Quantum Max Cut on a bipartite graph with 14 vertices and 21 edges

On 14 qubits, hᵢⱼ = (1 − SWAPᵢⱼ)/2 projects on a singlet. Bound the top eigenvalue λ of Σ hᵢⱼ over the 21 edges 1–2, 1–6, 2–3, 2–5, 2–8, 2–14, 3–4, 4–5, 4–7, 4–11, 4–13, 5–6, 6–7, 6–10, 6–12, 8–9, 9–10, 9–11, 9–12, 9–13, 9–14.

Bounds are rounded outwards (lower ones down, upper ones up). Percentages come from the printed bounds, and the share of λ that the cut achieves is rounded down.

Any state's score bounds λ from below. A maximum cut, {1,3,5,7,8,10…14} | {2,4,6,9}, takes every edge, and scores 21/2 as a product state. Singlets on the matching 2–8, 4–13, 6–12, 9–10 leave 1/4 on the other edges, and score 4 + 17/4 = 8.25.

From above, a star of d edges has Σh ≤ (d+1)/2, so the positive parts of 2⟨h⟩ − 1 form a fractional matching. Its dual, yᵢ + yⱼ ≥ 1 with y = 1 on {2,4,6,9} (0 elsewhere), gives λ ≤ (21 + 4)/2 = 12.5.

Squares of Hermitian operators are nonnegative, and expand by h² = h and {hᵢⱼ, hᵢₖ} = (hᵢⱼ + hᵢₖ − hⱼₖ)/2. Images are under the 48 symmetries generated by (11 13), (1 3)(4 6)(10 11)(12 13) and (2 6)(3 7)(8 10)(12 14).
  (3 − (h₁,₂ + h₂,₃ + h₂,₅ + h₂,₈ + h₂,₁₄))² = 9 − 3(h₁,₂ + h₂,₃ + h₂,₅ + h₂,₈ + h₂,₁₄) − 0.5(h₁,₃ + h₁,₅ + h₁,₈ + h₁,₁₄ + h₃,₅ + h₃,₈ + h₃,₁₄ + h₅,₈ + h₅,₁₄ + h₈,₁₄), weight 14, 3 images
  (7 − 2(h₈,₉ + h₉,₁₀ + h₉,₁₁ + h₉,₁₂ + h₉,₁₃ + h₉,₁₄))² ≤ 49 − 14(h₈,₉ + h₉,₁₀ + h₉,₁₁ + h₉,₁₂ + h₉,₁₃ + h₉,₁₄) (non-edges dropped), weight 3
The weighted sum is ≥ 0, with constant 3×14×9 + 3×49 = 525. Dropping non-edges, each coefficient of −h should reach 42:
  1–2, 1–6, 2–3, 3–4, 4–7, 6–7: 14×3 = 42
  2–5, 4–5, 5–6: 14×3 = 42
  2–8, 2–14, 4–11, 4–13, 6–10, 6–12: 14×3 = 42
  8–9, 9–10, 9–11, 9–12, 9–13, 9–14: 3×14 = 42
So λ ≤ 525/42 = 12.5.

Diagonalization certifies 12.3146 ≤ λ ≤ 12.3147. Measured from the lower end, the stars are 1.5% off and these squares 1.5%. At level k of a hierarchy, a semidefinite program finds the best sum of squares of degree-k polynomials in Paulis or swaps:
  Pauli level 1 (17 moments): λ ≤ 21.0001, 71% off
  swap level 1 (265 moments, 0.1 s): λ ≤ 12.3589, 0.36% off
  Pauli level 2 (265 moments, 0.2 s): λ ≤ 12.3483, 0.27% off
  swap level 1 plus products of two edges (838 moments, 1 s): λ ≤ 12.3158, 0.0097% off

Uncertified ⟨h⟩ at swap level 1 (in brackets, the top eigenstate), for one edge of each symmetry class: 0.60 (0.59) on 1–2, 0.58 (0.57) on 2–5, 0.60 (0.60) on 2–8, 0.58 (0.57) on 8–9.

Total spin 7 scores 0. For each lower total spin S, the top eigenvalue, and its bound from swap level 1 with ⟨hS²⟩ = S(S+1)⟨h⟩ imposed:
  S = 6, irrep [13,1], dimension 14 − 1 = 13: x/2 ≈ 3.778, where x⁴ − 18x³ + 108x² − 242x + 168 = 0; bound 3.778
  S = 5, irrep [12,2], dimension 91 − 14 = 77: 7.156; bound 7.273
  S = 4, irrep [11,3], dimension 364 − 91 = 273: 10.008; bound 10.208
  S = 3, irrep [10,4], dimension 1001 − 364 = 637: 12.315; bound 12.352
  S = 2, irrep [9,5], dimension 2002 − 1001 = 1001: 11.538; bound 11.727
  S = 1, irrep [8,6], dimension 3003 − 2002 = 1001: 10.852; bound 11.188
  S = 0, irrep [7,7], dimension 3432 − 3003 = 429: 10.322; bound 10.701
Only S = 3 has a bound reaching λ.

By the printed squares alone, the cut achieves 10.5/12.5 ≥ 84.0% of λ.